Periodic minorants for the fluxonium potential 0.5φ² − 10 cos φ + 5 cos 2φ

A Josephson junction shunted by an inductor, at zero flux, has H = 4n² + V in units of its charging energy, with V = 0.5φ² − 10 cos φ + 5 cos 2φ. Here n = −i d/dφ, and φ runs over the whole line. Bound the two lowest levels, E₀ and E₁.

Bounds, including those on π² and E₁ − E₀, are rounded outwards (lower ones down, upper ones up). Gaps come from the printed numbers.

Replacing the cosines by −15 leaves an oscillator of frequency √8, so E₀ ≥ −13.59 and E₁ ≥ −10.76. To do better, take a whole number M, put z = cos(φ/M), and keep the first J of the positive terms in φ² = M²[2(1 − z) + (1/3)(1 − z)² + (4/45)(1 − z)³ + …], for |φ| ≤ πM. Neumann cuts at ±πM only lower the levels, so in each parity the lesser of the inner level and the least V outside is a lower bound. With M = 3, V > 29.1 outside, as π² > 9.8, and J = 1 gives V ≥ 160z⁶ − 240z⁴ − 40z³ + 90z² + 21z + 4 inside. The inner problem's lowest even and odd states ψ have the sign of a factor G, so μₜ = ∫zᵗGψ dφ are moments of a positive measure (Handy and Bessis). Write (H − E)Gh(z) = GR, with primes for d/dz. Then ∫GRψ dφ = 0 is their recursion.
For E₀, with G = 1 and μ₀ = 1:
  R = ((4/9)z² − 4/9)h″ + (4/9)zh′ + (160z⁶ − 240z⁴ − 40z³ + 90z² + 21z + 4 − E)h
  160μₜ₊₆ − 240μₜ₊₄ − 40μₜ₊₃ + 90μₜ₊₂ + 21μₜ₊₁ + [(4/9)(t² + 9) − E]μₜ − (4/9)t(t − 1)μₜ₋₂ = 0
  μ₆ = (−4 + E − 21μ₁ − 90μ₂ + 40μ₃ + 240μ₄)/160
  μ₇ = (−40μ₁ + 9Eμ₁ − 189μ₂ − 810μ₃ + 360μ₄ + 2160μ₅)/1440
  μ₈ = (−92 + 27E − 567μ₁ − 2534μ₂ + 18Eμ₂ + 702μ₃ + 4860μ₄ + 720μ₅)/2880
At E = −4.26,
  h = −z⁸ + z⁷ + 2z⁶ − 3z⁵ + 0.8z⁴ + 0.27z³ + 0.152z² − 0.249z + 0.06597
  h′ = −8z⁷ + 7z⁶ + 12z⁵ − 15z⁴ + 3.2z³ + 0.81z² + 0.304z − 0.249
  h″ = −56z⁶ + 42z⁵ + 60z⁴ − 60z³ + 9.6z² + 1.62z + 0.304
  R = −160z¹⁴ + 160z¹³ + 560z¹² − 680z¹¹ − 482z¹⁰ + 752.2z⁹ + (52477/450)z⁸ − (150571/450)z⁷ + (256973/5625)z⁶ + 18z⁵ − (20083/22500)z⁴ + (121801/15000)z³ − (914681/450000)z² − (450611/300000)z + 18441049/45000000
R is positive for −1 < z < 1, with minimum 2.9×10⁻⁵ at z ≈ 0.955. As h > 0 too, the local energy E + R/h exceeds E, and E₀ > −4.26 (Barta).
For E₁, with G = sin(φ/6) and μ₀ = 1:
  R = ((4/9)z² − 4/9)h″ + ((8/9)z + 4/9)h′ + (160z⁶ − 240z⁴ − 40z³ + 90z² + 21z + 37/9 − E)h
  160μₜ₊₆ − 240μₜ₊₄ − 40μₜ₊₃ + 90μₜ₊₂ + 21μₜ₊₁ + [(1/9)(4t² + 4t + 37) − E]μₜ + (4/9)tμₜ₋₁ − (4/9)t(t − 1)μₜ₋₂ = 0
  μ₆ = (−37 + 9E − 189μ₁ − 810μ₂ + 360μ₃ + 2160μ₄)/1440
  μ₇ = (−4 − 45μ₁ + 9Eμ₁ − 189μ₂ − 810μ₃ + 360μ₄ + 2160μ₅)/1440
  μ₈ = (−95 + 27E − 583μ₁ − 2552μ₂ + 18Eμ₂ + 702μ₃ + 4860μ₄ + 720μ₅)/2880
At E = −1,
  h = z⁴ + 10z³ − 3.8z² − 8.6z + 4.88
  h′ = 4z³ + 30z² − 7.6z − 8.6
  h″ = 12z² + 60z − 7.6
  R = 160z¹⁰ + 1600z⁹ − 848z⁸ − 3816z⁷ + 1382.8z⁶ + 3137z⁵ − 945.2z⁴ − (8485/9)z³ + (10667/45)z² + (4688/225)z + 5512/225
R is positive for −1 < z < 1, with minimum 0.0087 at z ≈ 0.927. Also h > 0, so E₁ > −1.

The table has the best bounds found for other M and J too, each with an exactly checked h. Diagonalization guides the choice of M, E and the highest moment, and the times leave out the lower orders run first. The gap is from E₀'s lower bound to its best upper bound, which is given below, relative to E₁ − E₀ ≈ 4.91.

M | J | highest moment in either parity | E₀ ≥ | E₁ ≥ | gap | seconds
3 | 1 | 32 | −4.1628 | 0.729 | 0.0015 | 1
3 | 2 | 32 | −4.15570 | 0.7514 | 6.9×10⁻⁵ | 1
4 | 1 | 40 | −4.1596 | 0.739 | 8.6×10⁻⁴ | 2
4 | 3 | 40 | −4.1553694 | 0.752697 | 1.2×10⁻⁶ | 2
5 | 4 | 48 | −4.1553647 | 0.7527188 | 2.7×10⁻⁷ | 5
6 | 8 | 56 | −4.15536410 | 0.7527192 | 1.5×10⁻⁷ | 11

For M = 4 and J = 3 the potential is (28800z⁸ − 57600z⁶ + 32400z⁴ − 32z³ − 3384z² − 1056z + 647)/45. Moments up to z⁸, z¹², z¹⁶, z²⁰, z²⁴, z³² and z⁴⁰ give E₀ ≥ −7.0, −5.5, −4.32, −4.204, −4.1620, −4.15552 and −4.1553694.

From above, a Gaussian of variance v, and φ times it, have the energies
  1/v + 0.5v − 10 exp(−0.5v) + 5 exp(−2v)
  3/v + 1.5v − 10(1 − v) exp(−0.5v) + 5(1 − 4v) exp(−2v)

oscillator states of each parity | v | E₀ ≤ | E₁ ≤
1 | 0.7 | −4.03 | 1.01
4 | 0.4 | −4.15453 | 0.7550
12 | 0.4 | −4.15536336 | 0.7527230
45 | 0.6 | −4.15536338 | 0.7527220

So the best bounds put the transition energy E₁ − E₀ in [4.90808258, 4.90808610].